Barta's bound for the XXZ model on an 18-site fragment of the face-centred cubic lattice

For 18 spins 1/2, H = Σ (−SᵢˣSⱼˣ − SᵢʸSⱼʸ + 2 SᵢᶻSⱼᶻ) over 26 bonds: 1–2, 1–4, 1–6, 2–6, 3–5, 3–10, 4–5, 4–6, 4–11, 5–7, 6–7, 7–8, 7–12, 8–12, 9–11, 9–13, 9–15, 10–14, 11–14, 11–15, 13–15, 14–16, 15–16, 16–17, 16–18, 17–18. Bound the lowest energy E with total Sᶻ = 0, and the step from E to the lowest energy with Sᶻ = 1.

Bounds are rounded outwards (lower ones down, upper ones up) unless marked “about”, and the stars' minima are rounded down. Errors and the step's range come from the printed bounds.

Every exchange element is −1/2, though the graph has odd loops, so E ≥ min Hψ/ψ for any ψ > 0 on the 48,620 configurations with 9 spins down. If a counts antiparallel bonds, ψ = 1 has Hψ/ψ = 13 − 1.5a. As a is at most 22 and averages 26×2×9×9/(18×17) = 234/17, −20 ≤ E ≤ −7.647.

Take ψ = tᵃ with t = 1.43. Exchanging an antiparallel bond's spins adds −½t^(the change in a) to the diagonal energy. The worst configuration at each a:
a | configurations | down spins of the worst | Hψ/ψ
22 | 10 | {2,3,4,7,8,9,14,15,17} | −9 − ½(2 + 2t⁻¹ + 7t⁻² + 6t⁻³ + 2t⁻⁴ + 2t⁻⁵ + t⁻⁶) ≥ −13.902
21 | 28 | {1,3,4,7,8,9,14,15,17} | −8 − ½(t + 2 + 2t⁻¹ + 7t⁻² + 6t⁻³ + 2t⁻⁴ + t⁻⁵) ≥ −13.475
20 | 154 | {2,3,4,7,8,9,13,14,17} | −7 − ½(t² + t + 3 + 3t⁻¹ + 4t⁻² + 5t⁻³ + 2t⁻⁴ + t⁻⁵) ≥ −13.443
19 | 560 | {2,3,4,7,8,11,13,14,17} | −6 − ½(t² + 2t + 4 + 4t⁻¹ + 5t⁻² + 3t⁻³) ≥ −13.587
18 | 1630 | {2,3,4,7,8,9,11,14,17} | −5 − ½(t⁴ + 3t + 3 + 3t⁻¹ + 5t⁻² + 3t⁻³) ≥ −13.521
17 | 3600 | {2,3,4,7,8,9,11,15,17} | −4 − ½(t⁵ + t² + t + 5 + 2t⁻¹ + 4t⁻² + 3t⁻³) ≥ −13.418
16 | 5900 | {2,3,7,8,9,11,14,15,17} | −3 − ½(t⁶ + 2t + 6 + 4t⁻¹ + 3t⁻²) ≥ −13.838
15 | 7512 | {2,3,6,7,8,13,14,15,16} | −2 − ½(t⁴ + 3t² + 6t + 2 + 2t⁻¹ + t⁻²) ≥ −13.392
14 | 7872 | {1,4,6,8,10,11,13,14,17} | −1 − ½(t⁵ + t³ + 3t² + 2t + 6 + t⁻¹) ≥ −13.299
13 | 7256 | {1,4,6,8,9,10,11,14,17} | −½(t⁵ + t⁴ + t³ + 2t² + 3t + 5) ≥ −13.233
12 | 5848 | {2,3,8,9,11,12,14,15,16} | 1 − ½(t⁶ + 6t² + 4t + t⁻²) ≥ −12.515
11 | 3664 | {1,4,6,8…12,14} | 2 − ½(2t⁵ + t⁴ + t² + 3t + 4) ≥ −11.238
10 | 2400 | {2,3,4,5,8,9,11,13,15} | 3 − ½(t⁶ + t⁵ + t³ + 2t² + t + 3 + t⁻¹) ≥ −10.338
9 | 1160 | {1,3,4,5,8,9,11,13,15} | 4 − ½(t⁶ + t⁵ + t⁴ + t³ + t² + 2t + 2) ≥ −10.271
8 | 660 | {3,4,5,8,9,11,12,13,15} | 5 − ½(t⁶ + t⁵ + t⁴ + t³ + t² + t + 2) ≥ −8.556
7 | 224 | {1,2,4,6,9,10,11,13,14} | 6 − ½(t⁶ + 2t⁵ + 2t² + t + 1) ≥ −7.516
6 | 102 | {1,2,3,4,6,9,11,13,15} | 7 − ½(2t⁶ + t⁵ + t³ + 1 + t⁻¹) ≥ −6.853
5 | 20 | {1,2,4,5,6,9,11,13,15} | 8 − ½(t⁶ + t⁵ + t⁴ + 2t) ≥ −2.787
4 | 18 | {1,3…8,10,12} | 9 − ½(t⁶ + t³ + t² + t) ≥ 1.524
2 | 2 | {1…8,12} | 11 − ½(t⁶ + t²) ≥ 5.702
So E ≥ −13.902. Raising t worsens the row a = 16, and lowering it a = 22. Numerically, those values of a hold 5.0% and 22% of the true state's weight.

For comparison, a star of d bonds with Sᶻ = m has its lowest level at −Δ/4 − ½√((d+1)²/4 + (Δ² − 1)m²) if |m| ≤ (d − 1)/2, where Δ = 2 is the zz coupling. Its polarized states, at Δd/4, lie higher. H is half the sum of the stars of 2, 3 and 4 bonds around every site, with the minima −0.5 − ½√(1.5² + 3×0.5²), −0.5 − ½√(2² + 3×1²) and −0.5 − ½√(2.5² + 3×1.5²), so E ≥ ½(−8×1.367 − 4×1.823 − 6×2.303) = −16.023.

The eigenvector certifies −12.53076 ≤ E ≤ −12.53075. Barta's and Rayleigh's bounds, each optimized, with parameters counted after symmetry and errors relative to that upper end:
  tᵃ (1 parameter, 0.1 s): −13.884 (11%) and −11.733 (6.4%)
  a factor per bond (13 parameters, 0.4 s): −13.412 (7.0%) and −12.108 (3.4%)
  + pairs at distance 2 (27 parameters, 0.8 s): −13.053 (4.2%) and −12.388 (1.1%)
  + all pairs (57 parameters, 2 s): −12.850 (2.5%) and −12.496 (0.28%)
Rayleigh's best t is about 1.776, and at its unrounded value Barta's bound is about −36.8.

With 8 spins down, such functions give [−12.507, −11.983]. So by them alone the step lies between −12.507 + 12.496 = −0.011 and −11.983 + 12.85 = 0.867, which doesn't even show its sign. That sector's eigenvector certifies [−12.05748, −12.05747], and the two eigenvectors narrow the difference to [0.47327, 0.47329].